A lower bound worked in full for 1,1-dichloroethylene (C₂H₂Cl₂), (4e, 4o)

The model geometry is planar C2v, with these bond lengths in Å: C1–C2 1.32; C2–Cl1, C2–Cl2 1.72; C1–H1, C1–H2 1.07. Angles: Cl1–C2–C1 123°, H1–C1–C2 121°. H is the Coulomb Hamiltonian of 4 electrons in the 4 natural orbitals of a ¹A₁ CASSCF/cc-pVDZ solution, with 22 inner orbitals (10 a₁, 2 a₂, 2 b₁, 8 b₂) kept full.

Orbitals (C2v labels; main atomic weights):
1 (a₁): σ(C1–C2); C1 2p 38%, C2 2p 31%, C2 2s 18%
2 (b₁): π(C1–C2); C1 2p 49%, C2 2p 48%
3 (b₁): π*(C1–C2); C1 2p 50%, C2 2p 45%
4 (a₁): σ*(C1–C2); C2 2s 29%, C1 2p 27%, C1 2s 23%

With E_pq = Σ_σ a†_pσ a_qσ, and leaving out the constant energy of the nuclei and inner orbitals, H = Σ h_pq E_pq + ½ Σ (pq|rs)(E_pq E_rs − δ_qr E_ps). The integrals below, rounded to whole millihartrees (mEh), define this finite model, whose lower bounds say nothing about the continuum. Those not related to them by permutation symmetry are zero.
h₁₁ = −2579, h₂₂ = −1876, h₃₃ = −1601, h₄₄ = −1345, h₁₄ = −12, h₂₃ = 13
(11|11) = 748, (22|22) = 466, (33|33) = 519, (44|44) = 697, (11|22) = 525, (11|33) = 529, (11|44) = 695, (22|33) = 480, (22|44) = 523, (33|44) = 551
(12|12) = 62, (13|13) = 22, (14|14) = 151, (23|23) = 144, (24|24) = 38, (34|34) = 58
(11|14) = 8, (11|23) = −9, (12|13) = −7, (12|24) = 4, (12|34) = −54, (13|24) = −28, (13|34) = 7, (14|22) = 3, (14|23) = −117, (14|33) = 6, (14|44) = −3, (22|23) = −2, (23|33) = −6, (23|44) = −1, (24|34) = −4

Enclose its lowest singlet energy E by a trial state and a certificate short enough to check.

Energy bounds are rounded outwards (lower ones down, upper ones up), and floors on eigenvalues and the certificate's constant are rounded down. Gaps come from the printed energies.

The determinant Φ with occupations |2200⟩ has E₀ = 2h₁₁ + 2h₂₂ + (11|11) + (22|22) + 4(11|22) − 2(12|12) = −5720. These orthogonal functions have its spin:
E₃₂²Φ/2, with coupling to Φ (23|23) = 144, lies −2h₂₂ + 2h₃₃ − (22|22) + (33|33) − 4(11|22) + 4(11|33) + 2(12|12) − 2(13|13) = 699 above it
E₃₂E₄₁Φ, with squared norm 4 and coupling to Φ −2(13|24) + 4(14|23) = −412
E₄₁²Φ/2, with coupling to Φ (14|14) = 151
On Φ and these, H − E₀ has the lower triangle [0; 144, 699; −412, −360, 7308; 151, 0, −360, 2457]. The coefficients 1, −0.17, 0.04, −0.05 give E ≤ −5720 − 52.6476/1.0378 ≤ −5770.73. Full CI, which is numerically exact, gives E ≤ −5775.404, so the correlation energy E₀ − E is 55.404 mEh.

On 4 electrons, H is a sum over pairs of K = (h + h′)/3 + v, where h and h′ act on the pair's two electrons and v is their repulsion. A singlet has on average 3 singlet and 3 triplet pairs. Each costs at least K's lowest eigenvalue for its spin (the D condition). The normalized pair 11 has 2×(−2579)/3 + 748 = −971.3, and 12 has (−2579 − 1876)/3 + 525 ± 62. Here are K's blocks, as rounded lower triangles, each with a floor on its eigenvalues that was proved by exact elimination.
Singlet 11, 14, 22, 23, 33, 44: [−971.3; 5.7, −462.0; 62.0, 5.7, −784.7; −9.9, −82.0, 3.3, −535.0; 22.0, 9.9, 144.0, −2.4, −548.3; 151.0, −9.9, 38.0, −5.7, 58.0, −199.7] ≥ −1014.3
Singlet 12, 13, 24, 34: [−898.0; −11.7, −842.3; 3.0, −171.0, −512.7; −145.0, 9.0, −0.7, −373.0] ≥ −937.9
Triplet 12, 13, 24, 34: [−1022.0; 2.3, −886.3; 5.0, 63.0, −588.7; 89.0, 5.0, 7.3, −489.0] ≥ −1036.6
Triplet 14, 23: [−764.0; −26.0, −823.0] ≥ −832.9
So E ≥ −3×1014.3 − 3×1036.6 = −6152.7, a gap of 681% of the correlation energy.

Holes give the Q condition. The full shell has the Fock elements F₁₁ = −2579 + 748 + 2×525 − 62 + 2×529 − 22 + 2×695 − 151 = 1432, F₂₂ = −1876 + 466 + 2×525 − 62 + 2×480 − 144 + 2×523 − 38 = 1402, F₃₃ = −1601 + 519 + 2×529 − 22 + 2×480 − 144 + 2×551 − 58 = 1814, F₄₄ = −1345 + 697 + 2×695 − 151 + 2×523 − 38 + 2×551 − 58 = 2643 and F₂₃ = −4, and the energy tr(h + F) = −110. Its 4 holes have −F for h and the same repulsion, and form 3 singlet and 3 triplet pairs.
Singlet 11, 14, 22, 23, 33, 44: [−206.7; 11.3, −512.3; 62.0, 5.7, −468.7; −9.9, −82.0, −0.9, −448.0; 22.0, 9.9, 144.0, −6.6, −690.3; 151.0, −4.2, 38.0, −5.7, 58.0, −1065.0] ≥ −1098.1
Singlet 12, 13, 24, 34: [−357.7; −14.7, −531.0; 7.0, −171.0, −787.3; −145.0, 13.0, −3.7, −876.7] ≥ −914.8
Triplet 12, 13, 24, 34: [−481.7; −0.7, −575.0; 1.0, 63.0, −863.3; 89.0, 1.0, 4.3, −992.7] ≥ −1007.9
Triplet 14, 23: [−814.3; −26.0, −736.0] ≥ −822.2
So E ≥ −110 − 3×1098.1 − 3×1007.9 = −6428.0, a gap of 1178%.

Subtracting squares first does better. Let γ_pq = ⟨E_pq⟩ and Γ_pq,rs = Σ_στ ⟨a†_pσ a†_qτ a_sτ a_rσ⟩ = Γ_qp,sr = Γ_rs,pq in a real state, so that ⟨H⟩ = Σ h_pq γ_pq + ½ Σ (pr|qs) Γ_pq,rs. ‖B‖² is ⟨B†B⟩ summed over any spin components, P†_pq = a†_p↑a†_q↓ + a†_q↑a†_p↓ (one term if p = q), T†_pq creates a normalized triplet pair, and σ_pq = a†_p σ a_q with Pauli's matrices.
s₁ = ‖T†₁₄‖² = 3 − 1.5γ₁₁ − 1.5γ₄₄ + 0.5Γ₁₄,₁₄ − 0.5Γ₁₄,₄₁
s₂ = ‖E₁₄ − 0.41E₂₃ − 0.16E₃₂ + 0.1E₄₁‖² = 0.01γ₁₁ + 0.0256γ₂₂ + 0.1681γ₃₃ + γ₄₄ + 1.01Γ₁₄,₄₁ + 0.1937Γ₂₃,₃₂ + 0.2Γ₁₁,₄₄ − 0.402Γ₁₂,₄₃ − 0.852Γ₁₃,₄₂ + 0.1312Γ₂₂,₃₃
s₃ = ‖P†₁₁ + 0.39P†₂₂ + 0.09P†₃₃ + 0.08P†₄₄‖² = 1.1666 − γ₁₁ − 0.1521γ₂₂ − 0.0081γ₃₃ − 0.0064γ₄₄ + 0.5Γ₁₁,₁₁ + 0.07605Γ₂₂,₂₂ + 0.00405Γ₃₃,₃₃ + 0.0032Γ₄₄,₄₄ + 0.39Γ₁₁,₂₂ + 0.09Γ₁₁,₃₃ + 0.08Γ₁₁,₄₄ + 0.0351Γ₂₂,₃₃ + 0.0312Γ₂₂,₄₄ + 0.0072Γ₃₃,₄₄
s₄ = ‖E₁₂ − 0.55E₄₃ − 0.04E₁₃‖² = γ₂₂ + 0.3041γ₃₃ − 0.08γ₂₃ + Γ₁₂,₂₁ + 0.0016Γ₁₃,₃₁ + 0.3025Γ₃₄,₄₃ − 0.08Γ₁₂,₃₁ − 1.1Γ₁₃,₂₄ + 0.044Γ₁₃,₃₄
s₅ = ‖P†₁₁ + 0.34P†₁₄ − 0.32P†₂₃ + 0.07P†₄₄‖² = 1.4409 − 1.1156γ₁₁ − 0.1024γ₂₂ − 0.1024γ₃₃ − 0.1205γ₄₄ − 0.7276γ₁₄ + 0.5Γ₁₁,₁₁ + 0.1156Γ₁₄,₁₄ + 0.1156Γ₁₄,₄₁ + 0.1024Γ₂₃,₂₃ + 0.1024Γ₂₃,₃₂ + 0.00245Γ₄₄,₄₄ + 0.68Γ₁₁,₁₄ − 0.64Γ₁₁,₂₃ + 0.07Γ₁₁,₄₄ − 0.2176Γ₁₄,₂₃ − 0.2176Γ₁₄,₃₂ + 0.0476Γ₁₄,₄₄ − 0.0448Γ₂₃,₄₄
s₆ = ‖σ₁₄ − 0.33σ₂₃ + 0.1σ₃₂ − 0.08σ₄₁‖² = 0.0192γ₁₁ + 0.03γ₂₂ + 0.3267γ₃₃ + 3γ₄₄ − 2.0128Γ₁₄,₁₄ − 1.0064Γ₁₄,₄₁ − 0.2378Γ₂₃,₂₃ − 0.1189Γ₂₃,₃₂ + 0.48Γ₁₁,₄₄ − 0.5056Γ₁₂,₃₄ − 0.2528Γ₁₂,₄₃ + 1.352Γ₁₃,₂₄ + 0.676Γ₁₃,₄₂ + 0.198Γ₂₂,₃₃
s₇ = ‖E₂₃ + 0.44E₁₄ + 0.13E₃₂ − 0.06E₄₁‖² = 0.0036γ₁₁ + 0.0169γ₂₂ + γ₃₃ + 0.1936γ₄₄ + 0.1972Γ₁₄,₄₁ + 1.0169Γ₂₃,₃₂ − 0.0528Γ₁₁,₄₄ − 0.0056Γ₁₂,₄₃ + 0.8644Γ₁₃,₄₂ + 0.26Γ₂₂,₃₃
s₈ = ‖E₂₄ − 0.91E₁₃ + 0.05E₄₂‖² = 0.0025γ₂₂ + 0.8281γ₃₃ + γ₄₄ + 0.8281Γ₁₃,₃₁ + 1.0025Γ₂₄,₄₂ − 0.091Γ₁₂,₃₄ − 1.82Γ₁₄,₃₂ + 0.1Γ₂₂,₄₄
s₉ = ‖P†₂₂ − 0.41P†₁₁ + 0.17P†₃₃ + 0.01P†₄₄‖² = 1.1971 − 0.1681γ₁₁ − γ₂₂ − 0.0289γ₃₃ − 0.0001γ₄₄ + 0.08405Γ₁₁,₁₁ + 0.5Γ₂₂,₂₂ + 0.01445Γ₃₃,₃₃ + 0.00005Γ₄₄,₄₄ − 0.41Γ₁₁,₂₂ − 0.0697Γ₁₁,₃₃ − 0.0041Γ₁₁,₄₄ + 0.17Γ₂₂,₃₃ + 0.01Γ₂₂,₄₄ + 0.0017Γ₃₃,₄₄
s₁₀ = ‖σ₁₂ + 0.99σ₁₃‖² = 3γ₂₂ + 2.9403γ₃₃ + 5.94γ₂₃ − 2Γ₁₂,₁₂ − Γ₁₂,₂₁ − 1.9602Γ₁₃,₁₃ − 0.9801Γ₁₃,₃₁ − 3.96Γ₁₂,₁₃ − 1.98Γ₁₂,₃₁

In ⟨H⟩ − 140s₁ − 485s₂ − 185s₃ − 121.4s₄ − 20s₅ − 48s₆ − 123s₇ − 109.2s₈ − 30s₉ − 2.1s₁₀, these coefficients change:
constant: −3×140 − 1.1666×185 − 1.4409×20 − 1.1971×30 ≥ −700.56
γ₁₁: −2579 + 1.5×140 − 0.01×485 + 185 + 1.1156×20 − 0.0192×48 − 0.0036×123 + 0.1681×30 ≈ −2162.86
γ₂₂: −1876 − 0.0256×485 + 0.1521×185 − 121.4 + 0.1024×20 − 0.03×48 − 0.0169×123 − 0.0025×109.2 + 30 − 3×2.1 ≈ −1959.72
γ₃₃: −1601 − 0.1681×485 + 0.0081×185 − 0.3041×121.4 + 0.1024×20 − 0.3267×48 − 123 − 0.8281×109.2 + 0.0289×30 − 2.9403×2.1 ≈ −1950.32
γ₄₄: −1345 + 1.5×140 − 485 + 0.0064×185 + 0.1205×20 − 3×48 − 0.1936×123 − 109.2 + 0.0001×30 ≈ −1893.42
γ₁₄: −24 + 0.7276×20 ≈ −9.45
γ₂₃: 26 + 0.08×121.4 − 5.94×2.1 ≈ 23.24
Γ₁₁,₁₁: 374 − 0.5×185 − 0.5×20 − 0.08405×30 ≈ 268.98
Γ₁₂,₁₂: 525 + 2×2.1 = 529.2
Γ₁₂,₂₁: 62 − 121.4 + 2.1 = −57.3
Γ₁₃,₁₃: 529 + 1.9602×2.1 ≈ 533.12
Γ₁₃,₃₁: 22 − 0.0016×121.4 − 0.8281×109.2 + 0.9801×2.1 ≈ −66.56
Γ₁₄,₁₄: 695 − 0.5×140 − 0.1156×20 + 2.0128×48 ≈ 719.3
Γ₁₄,₄₁: 151 + 0.5×140 − 1.01×485 − 0.1156×20 + 1.0064×48 − 0.1972×123 ≈ −247.11
Γ₂₂,₂₂: 233 − 0.07605×185 − 0.5×30 ≈ 203.93
Γ₂₃,₂₃: 480 − 0.1024×20 + 0.2378×48 ≈ 489.37
Γ₂₃,₃₂: 144 − 0.1937×485 − 0.1024×20 + 0.1189×48 − 1.0169×123 ≈ −71.36
Γ₂₄,₄₂: 38 − 1.0025×109.2 ≈ −71.47
Γ₃₃,₃₃: 259.5 − 0.00405×185 − 0.01445×30 ≈ 258.32
Γ₃₄,₄₃: 58 − 0.3025×121.4 ≈ 21.28
Γ₄₄,₄₄: 348.5 − 0.0032×185 − 0.00245×20 − 0.00005×30 ≈ 347.86
Γ₁₁,₁₄: 16 − 0.68×20 = 2.4
Γ₁₁,₂₂: 62 − 0.39×185 + 0.41×30 = 2.15
Γ₁₁,₂₃: −14 + 0.64×20 = −1.2
Γ₁₁,₃₃: 22 − 0.09×185 + 0.0697×30 ≈ 7.44
Γ₁₁,₄₄: 151 − 0.2×485 − 0.08×185 − 0.07×20 − 0.48×48 + 0.0528×123 + 0.0041×30 ≈ 21.38
Γ₁₂,₁₃: −18 + 3.96×2.1 ≈ −9.68
Γ₁₂,₃₁: −14 + 0.08×121.4 + 1.98×2.1 = −0.13
Γ₁₂,₃₄: −56 + 0.5056×48 + 0.091×109.2 ≈ −21.79
Γ₁₂,₄₃: −234 + 0.402×485 + 0.2528×48 + 0.0056×123 ≈ −26.21
Γ₁₃,₂₄: −108 + 1.1×121.4 − 1.352×48 ≈ −39.36
Γ₁₃,₃₄: 14 − 0.044×121.4 ≈ 8.66
Γ₁₃,₄₂: −234 + 0.852×485 − 0.676×48 − 0.8644×123 ≈ 40.45
Γ₁₄,₂₃: −108 + 0.2176×20 ≈ −103.65
Γ₁₄,₃₂: −56 + 0.2176×20 + 1.82×109.2 ≈ 147.1
Γ₁₄,₄₄: −6 − 0.0476×20 ≈ −6.95
Γ₂₂,₃₃: 144 − 0.1312×485 − 0.0351×185 − 0.198×48 − 0.26×123 − 0.17×30 ≈ 27.29
Γ₂₂,₄₄: 38 − 0.0312×185 − 0.1×109.2 − 0.01×30 ≈ 21.01
Γ₂₃,₄₄: −8 + 0.0448×20 ≈ −7.1
Γ₃₃,₄₄: 58 − 0.0072×185 − 0.0017×30 ≈ 56.62
Sharing each, unrounded, among its equal moments gives new integrals, and a new K.
Singlet 11, 14, 22, 23, 33, 44: [−903.95; −0.53, −879.90; 2.15, 5.66, −898.62; −0.85, 21.72, 2.65, −885.34; 7.44, 9.90, 27.29, −3.01, −783.58; 21.38, −7.14, 21.01, −5.02, 56.62, −566.56] ≥ −905.59
Singlet 12, 13, 24, 34: [−902.29; −1.03, −904.51; 5.43, 0.55, −832.85; −24.00, 8.75, −1.13, −708.97] ≥ −905.61
Triplet 12, 13, 24, 34: [−787.69; −0.90, −771.38; 2.57, −39.90, −689.91; 2.21, −0.10, 6.87, −751.52] ≥ −787.88
Triplet 14, 23: [−385.68; −125.37, −742.62] ≥ −782.26
So E ≥ −700.56 − 3×905.61 − 3×787.88 = −5781.03, a gap of 10%, and with the short trial state −5781.03 ≤ E ≤ −5770.73.

What each square buys, with the weights optimized afresh each time:
square | E ≥ with those up to it | E ≥ with all but it
s₁ | −6027 | −5859.1
s₂ | −5949.0 | −5890.7
s₃ | −5874.8 | −5895.4
s₄ | −5798.2 | −5865.2
s₅ | −5794.1 | −5785.4
s₆ | −5792.7 | −5788.9
s₇ | −5790.6 | −5790.6
s₈ | −5786.3 | −5790.4
s₉ | −5783.1 | −5784.0
s₁₀ | −5780.8 | −5783.1

A semidefinite program over all squares of aa, a†a† and a†a (DQG) certifies −5776.630 (a gap of 2.2%, in 0.03 s). Adding T1 and T2′, the sums of two squares of cubic operators whose three-electron terms cancel, gives −5775.408 (a gap of 0.0072%, in 0.09 s).